Raising a 2-RDM bound without knowing the answer: two Be–Be σ bonds and four empty orbitals of Be₅ as a flat ring with equal angles and spacing 2.45 Å

Be₅, as a flat ring with equal angles and spacing 2.45 Å. It lies in the xz plane. We keep 4 electrons in 8 delocalized RHF/6-31G orbitals, named by their main parts, and freeze the other 16. Filled in the mean field: 1 = σ(Be1–Be2) + σ(Be1–Be5), 2 = σ(Be1–Be2) − σ(Be1–Be5). Empty: 3 = py(Be1) + py(Be2) + py(Be5), 4 = pz(Be1) + σ*(Be1–Be2) + σ*(Be1–Be5), 5 = py(Be2) − py(Be5), 6 = py(Be1) − py(Be2) − py(Be5), 7 = pz(Be1) − σ*(Be1–Be2) − σ*(Be1–Be5), 8 = σ*(Be1–Be2) − σ*(Be1–Be5).

H = Σ h_pq E_pq + ½ Σ (pq|rs)(E_pq E_rs − δ_qr E_ps), where E_pq = a_p†a_q + b_p†b_q, and a and b annihilate up and down electrons. Our bounds are for this finite model, defined by these rounded integrals, with h_pq = h_qp, (pq|rs) = (qp|rs) = (rs|pq) and all others zero. Repulsion integrals under 12 were replaced by their mean field. All energies are in millihartree.
h11 = −1175, h22 = −1024, h33 = −892, h44 = −919, h55 = −720, h66 = −777, h77 = −802, h88 = −753, h14 = 5, h17 = 107, h28 = −62, h36 = −117, h47 = −58
(11|11) = 319, (11|22) = 285, (11|33) = 266, (11|44) = 290, (11|55) = 217, (11|66) = 266, (11|77) = 321, (11|88) = 309, (22|22) = 281, (22|33) = 243, (22|44) = 253, (22|55) = 225, (22|66) = 242, (22|77) = 286, (22|88) = 288, (33|33) = 248, (33|44) = 245, (33|55) = 218, (33|66) = 249, (33|77) = 268, (33|88) = 259, (44|44) = 342, (44|55) = 186, (44|66) = 255, (44|77) = 276, (44|88) = 304, (55|55) = 252, (55|66) = 222, (55|77) = 230, (55|88) = 217, (66|66) = 259, (66|77) = 270, (66|88) = 267, (77|77) = 351, (77|88) = 307, (88|88) = 333
(12|12) = 81, (13|13) = 41, (14|14) = 48, (16|16) = 23, (17|17) = 54, (18|18) = 32, (23|23) = 18, (24|24) = 20, (25|25) = 23, (27|27) = 37, (28|28) = 52, (34|34) = 12, (35|35) = 63, (36|36) = 63, (37|37) = 17, (46|46) = 18, (47|47) = 24, (48|48) = 41, (56|56) = 66, (67|67) = 23, (68|68) = 13, (78|78) = 48
(11|17) = −46, (11|28) = 31, (11|36) = 50, (11|47) = 20, (22|14) = −14, (22|17) = −12, (22|36) = 19, (33|17) = −29, (33|28) = 15, (33|36) = 31, (44|14) = 47, (44|17) = −30, (44|28) = 51, (44|36) = 65, (44|47) = 34, (55|14) = −29, (55|28) = −28, (55|36) = −32, (55|47) = −16, (66|17) = −28, (66|28) = 18, (66|36) = 32, (77|14) = −26, (77|17) = −57, (77|28) = 17, (77|36) = 40, (77|47) = 21, (88|14) = 14, (88|17) = −30, (88|28) = 40, (88|36) = 47, (88|47) = 13
(12|24) = −23, (12|27) = 37, (12|35) = 52, (12|48) = 46, (12|56) = −44, (12|78) = −54, (13|16) = 20, (13|25) = 21, (13|46) = 18, (13|67) = −27, (14|28) = 33, (14|36) = 30, (14|47) = 12, (15|23) = 13, (16|37) = −16, (16|46) = 13, (16|67) = −12, (17|28) = −33, (17|36) = −37, (17|47) = −27, (18|24) = 17, (18|27) = −19, (18|35) = −14, (18|56) = 19, (23|68) = 13, (24|27) = −19, (24|35) = −22, (24|56) = 22, (24|78) = 23, (25|58) = −13, (25|67) = −16, (27|35) = 36, (27|48) = 25, (27|56) = −36, (27|78) = −29, (28|36) = 44, (28|47) = 25, (35|48) = 31, (35|56) = −62, (35|78) = −43, (36|47) = 23, (48|56) = −28, (48|78) = −28, (56|78) = 40

We want a good lower bound on the energy E of the lowest singlet, and will compare with a trial state only at the end. The variational 2-RDM (two-electron reduced density matrix) lower bound, or bootstrap, is a semidefinite program. Its unknowns are the one- and two-body moments (expectation values), and it minimizes ⟨H⟩ under conditions that the true state meets. The moments that it finds, the minimizer, need not be those of any state. They can be taken real, and averaged over spin rotations and the changes of orbitals' signs that leave H unchanged. We start with the sum rules ⟨N⟩ = 4, ⟨E_pq N⟩ = 4⟨E_pq⟩ and ⟨S²⟩ = 0, and with ⟨O†O⟩ ≥ 0 for every O that removes two electrons (the P condition), adds two (Q) or moves one (G). At each step we try further conditions, going on to larger ones, up to a limit, if none gains much. We shortlist them by their results, and from that list keep the cheapest that gains at least nine tenths as much as the best.

For orbital 1, say, n1 = E11, m1 = 2 − n1, S1 is its spin, and s1 and d1 project on single and double occupation. Numbers are computed in floating point unless they are called proved. Proved bounds are rounded outwards. Unproved energies and gains can be off by 1 in their last digit, as we round them so that they add up. Working uses the printed numbers, an expectation value given without working uses the unrounded moments, and a 0 may be a small number rounded.

Step 1. P, Q and G give −2861.680. We show a few of the moments, rounded, in units of 10⁻⁴.
moment | meaning | minimizer
m2 | holes in orbital 2 | 899
m1 | holes in orbital 1 | 796
n4 | electrons in orbital 4 | 456
m1m2 | holes in orbital 1 times holes in orbital 2 | 754
m1n3 | holes in orbital 1 times electrons in orbital 3 | 669
m2n4 | holes in orbital 2 times electrons in orbital 4 | 659
S2·S8 | spin correlation of orbital 2 and orbital 8 | −81
S3·S5 | spin correlation of orbital 3 and orbital 5 | −69
S1·S4 | spin correlation of orbital 1 and orbital 4 | −65
E31² | a pair from orbital 1 to orbital 3 | −1964
E41E82 | electrons from orbital 1 to orbital 4 and from orbital 2 to orbital 8 | −1636
E41² | a pair from orbital 1 to orbital 4 | −1631

Erdahl's T1 condition is ⟨O†O + OO†⟩ ≥ 0 for any sum O of products of three annihilators. The three-body terms cancel. T2 is like T1, but for products of a creator followed by two annihilators. The negative eigenvalues of the whole T1 matrix, over spin orbitals, add up to −693 in those units, with most weight on products of the orbitals 127 (15%), 124 (11%), 123 (8%) and 126 (8%). Those of T2 add up to −10645, led by 1†12 (2%), 2†12 (2%), 3†27 (2%) and 3†25 (2%).

To find the numbered tests, we scan thousands of simple inequalities at the minimizer, and pick a few that it breaks, favouring short ones with a large estimated gain.

(1) The spin of orbital 1 can couple to orbital 8 only while that holds one electron, and S1·S8 is −¾ in a singlet and ¼ in a triplet. So S1·S8 ≤ ¼ s8.
⟨¼ s8 − S1·S8⟩ = ¼(141) − 47 = −11.75, which is impossible.

T2′ extends T2 by letting each of its two squares add its own single annihilators, on any of the same orbitals, to O. Braces limit O to some orbitals. Three sets in braces give the orbitals for each of O's three factors. Doublet or quartet limits O to that spin. We can ask that a few orbitals have a positive reduced density matrix, with only the electron numbers and spins that the other orbitals can complete. Its higher moments are new unknowns, shared with any other condition on those orbitals.
A condition's cost is its number of Lagrange multipliers: one for an equation or inequality, and r(r + 1)/2 for each spin block with r rows, which makes 6304 for P, Q and G. Its least eigenvalue is that of its matrix at the current minimizer, in the moments' units, with a row for each distinct product of operators. Its gain is the rise in the bound when we add it and solve again. A density matrix has a row for each allowed state. Higher moments are chosen to make the least eigenvalue as large as possible, even where kept conditions share them.
To search for good orbitals for a type of condition, we estimate the gains of many choices, solve with up to three of the most promising, and list the best. Other candidates may just take the orbitals of a numbered test. In all we solve with 15 conditions, and list 9.
condition | cost | least eigenvalue | gain
density matrix of {1,8} | 15 | −8.7 | 0.078
T2 on {4,7} | 39 | −9.2 | 0.022
quartet T2 on {2,3}†{1,5}{2,3,5,6} | 105 | −29 | 0.134
T1 on {1,2,3,4} | 220 | 93 | 0.000
T2′ on {1,8}†{1,8}{1,2,8} | 274 | −37 | 0.090
density matrices of all pairs | 420 | −8.7 | 0.185
T1 on {1,2,3,4,5} | 875 | 51 | 0.000
T2 on {1,2,4,7,8}†{7,8}{2,4,7} | 1865 | −27 | 0.625
T1 on {2,5,8}{4,6,7}{1,3,4,7} | 2208 | −79 | 0.357
We keep T2 on {1,2,4,7,8}†{7,8}{2,4,7}, and the bound rises to −2861.055.

Step 2. From here on we mostly pick moments that have changed a lot, or that a test below depends on.
moment | meaning | last minimizer | minimizer
d3 | orbital 3 doubly occupied | 156 | 160
m1 | holes in orbital 1 | 796 | 786
n4n7 | electrons in orbital 4 times electrons in orbital 7 | 165 | 103
S2·S8 | spin correlation of orbital 2 and orbital 8 | −81 | −65
E81E72 | electrons from orbital 1 to orbital 8 and from orbital 2 to orbital 7 | 51 | 121

The negative eigenvalues of T1 add up to −582, led by 127 (12%), 123 (11%), 126 (11%) and 124 (11%). Those of T2 add up to −8628, led by 1†12 (3%), 2†12 (2%), 3†25 (2%) and 4†13 (2%).

(2) The spin of orbital 8 can couple to orbital 1 only while that holds one electron. So S1·S8 ≤ ¼ s1.
⟨¼ s1 − S1·S8⟩ = ¼(133) − 43 = −9.75, which is impossible.

(3) An odd number of electrons in orbital 5 leaves a net spin. With Y = n5 − 1 and T = 2 S3 + S5 + 2 S6, Y + 2Tz is odd, so its square is at least 1, and averaging over rotations gives 3Y² + 4T² ≥ 3.
⟨Y²⟩ = ⟨1 − n5 + 2 d5⟩ = 10000 − 208 + 2(48) = 9888
⟨T²⟩ = ⟨3 s3 + ¾ s5 + 3 s6 + 4 S3·S5 + 8 S3·S6 + 4 S5·S6⟩ = 3(91) + ¾(112) + 3(19) + 4(−66) + 8(−15) + 4(6) = 54
⟨3Y² + 4T² − 3⟩ = 3(9888) + 4(54) − 30000 = −120, which is impossible.

We solve with 16 conditions, and list 10.
condition | cost | least eigenvalue | gain
(3) alone | 1 | – | 0.012
density matrix of {1,8} | 15 | −4.9 | 0.015
(3) for every choice of orbitals | 168 | – | 0.012
T2 on {3,5,6} | 423 | −14 | 0.136
T1 on {1,2,3,4,5} | 875 | 61 | 0.000
density matrices of {1,3,5,6} and {3,5,6,8} | 1014 | −1.8 | 0.350
T2 on {1,3,5,6} | 2380 | −21 | 0.190
T1 on {2,3,8}{1,4,5,7}{1,4,6,7} | 2880 | −60 | 0.256
T1 on {1,2,3,4,5,7,8} | 6958 | −61 | 0.310
quartet T2 on {1,2,3,4,5,6,7,8}†{1,3,4,5,6}{2,3,4,5,6} | 7260 | −32 | 0.644
We keep quartet T2 on {1,2,3,4,5,6,7,8}†{1,3,4,5,6}{2,3,4,5,6}, and the bound rises to −2860.411.

Step 3.
moment | meaning | last minimizer | minimizer
m1 | holes in orbital 1 | 786 | 770
m1n6 | holes in orbital 1 times electrons in orbital 6 | 191 | 133
S1·S8 | spin correlation of orbital 1 and orbital 8 | 43 | 49
S3·S8 | spin correlation of orbital 3 and orbital 8 | 2 | −10
E52E13 | electrons from orbital 2 to orbital 5 and from orbital 3 to orbital 1 | 191 | 163

The negative eigenvalues of T1 add up to −428, led by 127 (17%), 124 (12%), 125 (9%) and 128 (9%). Those of T2 add up to −5121, led by 1†12 (3%), 2†12 (3%), 4†18 (2%) and 3†18 (2%).

(4) W = S1·S2 − 3 S1·S8 vanishes unless orbital 1 has an unpaired electron. If only orbital 2 has one too, W ≥ −¾, and if only 8 has, W ≥ −¾. If both have, W is −½ in the quartet and ½ ± ½√13 in the doublets. So, rounding down, W ≥ −(11/8) s1.
⟨(11/8) s1 + S1·S2 − 3 S1·S8⟩ = (11/8)(142) + (−70) − 3(49) = −21.75, which is impossible.

condition | cost | least eigenvalue | gain
(4) alone | 1 | – | 0.009
density matrices of {1,3,5,6} and {3,5,6,8} | 1014 | −0.26 | 0.033
T1 on {2,5,8}{4,6,7}{1,3,4,6,7} | 2394 | −58 | 0.326
T2 on {1,2,4,7,8} | 9150 | −43 | 0.753
T2′ on {1,2,4,7,8}†{1,2,4,8}{1,2,4,7,8} | 9790 | −50 | 0.941
The last addition has cut the gain of the density matrices of {1,3,5,6} and {3,5,6,8} from 0.350 to 0.033. We keep T2′ on {1,2,4,7,8}†{1,2,4,8}{1,2,4,7,8}, and the bound rises to −2859.470.

Step 4.
moment | meaning | last minimizer | minimizer
m1m2 | holes in orbital 1 times holes in orbital 2 | 625 | 435
m1n8 | holes in orbital 1 times electrons in orbital 8 | 346 | 247
S1·S2 | spin correlation of orbital 1 and orbital 2 | −70 | −99
E82² | a pair from orbital 2 to orbital 8 | −1068 | −1131
E12E87 | electrons from orbital 2 to orbital 1 and from orbital 7 to orbital 8 | 87 | 135

The negative eigenvalues of T1 add up to −274, led by 127 (14%), 124 (12%), 125 (12%) and 126 (11%). Those of T2 add up to −1984, led by 1†12 (3%), 8†25 (2%), 2†12 (2%) and 4†25 (2%).

condition | cost | least eigenvalue | gain
density matrices of {1,3,6,7} and {3,4,6,7} | 1014 | −0.48 | 0.135
quartet T1 | 1596 | 32 | 0.000
T2 on {2,5,7,8}†{2,8}{1,2,3,4,7} | 3592 | −1.9 | 0.003
T2 on {1,2,4,7,8} | 9150 | 0 | 0.000
T2′ on {1,2,3,4,5,6,7,8}†{1,2}{1,2,3,4,8} | 12036 | −12 | 0.219
all of T1 | 15792 | −29 | 0.388
T2′ on {1,2,3,4,5,6,7,8}†{1,2,3}{1,2,3,5,7,8} | 31684 | −28 | 0.678
We keep T2′ on {1,2,3,4,5,6,7,8}†{1,2,3}{1,2,3,5,7,8}, and the bound rises to −2858.792.

Step 5.
moment | meaning | last minimizer | minimizer
n3 | electrons in orbital 3 | 413 | 370
m2n3 | holes in orbital 2 times electrons in orbital 3 | 360 | 279
S1·S2 | spin correlation of orbital 1 and orbital 2 | −99 | −133
E12E84 | electrons from orbital 2 to orbital 1 and from orbital 4 to orbital 8 | −221 | −243
E81E42 | electrons from orbital 1 to orbital 8 and from orbital 2 to orbital 4 | −169 | −295

The negative eigenvalues of T1 add up to −91, led by 125 (13%), 115 (12%), 127 (10%) and 116 (8%). Those of T2 add up to −797, led by 8†25 (4%), 1†12 (3%), 2†12 (2%) and 3†25 (2%).

condition | cost | least eigenvalue | gain
quartet T1 | 1596 | 23 | 0.000
T2 on {1,2,3,5,6} | 9150 | −2.7 | 0.008
T1 on {1,2,3,4,7,8}{1,2,3,4,7,8}{2,3,4,5,6,7,8} | 11428 | −6.9 | 0.034
all of T1 | 15792 | −12 | 0.158
We keep all of T1, and the bound rises to −2858.634.

We stop here, as the conditions' gains have become small next to their total so far.

How much is still missing? The bound has risen by 3.046, while the sum of T2's negative eigenvalues, in units of 10⁻⁴, has gone from −10645 to −768. But that sum can't see what T2 itself misses, so a small one doesn't mean a small gap. To know, we need an upper bound.
A configuration lists the number of electrons in each orbital. The upper bound comes from a trial state, here the lowest singlet eigenvector, at −2857.348. Its main configurations, with their weights rounded down, are 22000000 93.3%, 11010001 0.86%, 02200000 0.76%, 11101000 0.72%, 02020000 0.63%, 20010010 0.56%. So the gap was 4.332 and is now 1.286, with 70% of it closed.

These five additions cost 66391. Leaving out each addition in turn would lose 0.000, 0.074, 0.167, 0.448 and 0.158. So T2 on {1,2,4,7,8}†{7,8}{2,4,7} could now be dropped. For comparison, P, Q and G would leave 3.478 with all of T1 at a cost of 15792, or 0.133 with all of T2′ at a cost of 164856.

For the conditions that we kept, the Lagrange multipliers write H as a constant plus terms with nonnegative expectation values (a sum-of-squares certificate, too long to print). Rounding them and the trial state, checking in exact arithmetic and rounding the result outwards proves −2858.635 ≤ E ≤ −2857.348.
Evaluating the certificate in the trial state shows where the remaining gap is, rounded so as to add up: 0.237 in P, 0.255 in G, 0.086 in quartet T2 on {1,2,3,4,5,6,7,8}†{1,3,4,5,6}{2,3,4,5,6}, 0.121 in T2′ on {1,2,4,7,8}†{1,2,4,8}{1,2,4,7,8}, 0.383 in T2′ on {1,2,3,4,5,6,7,8}†{1,2,3}{1,2,3,5,7,8} and 0.204 in all of T1. The other conditions have under 0.001 each.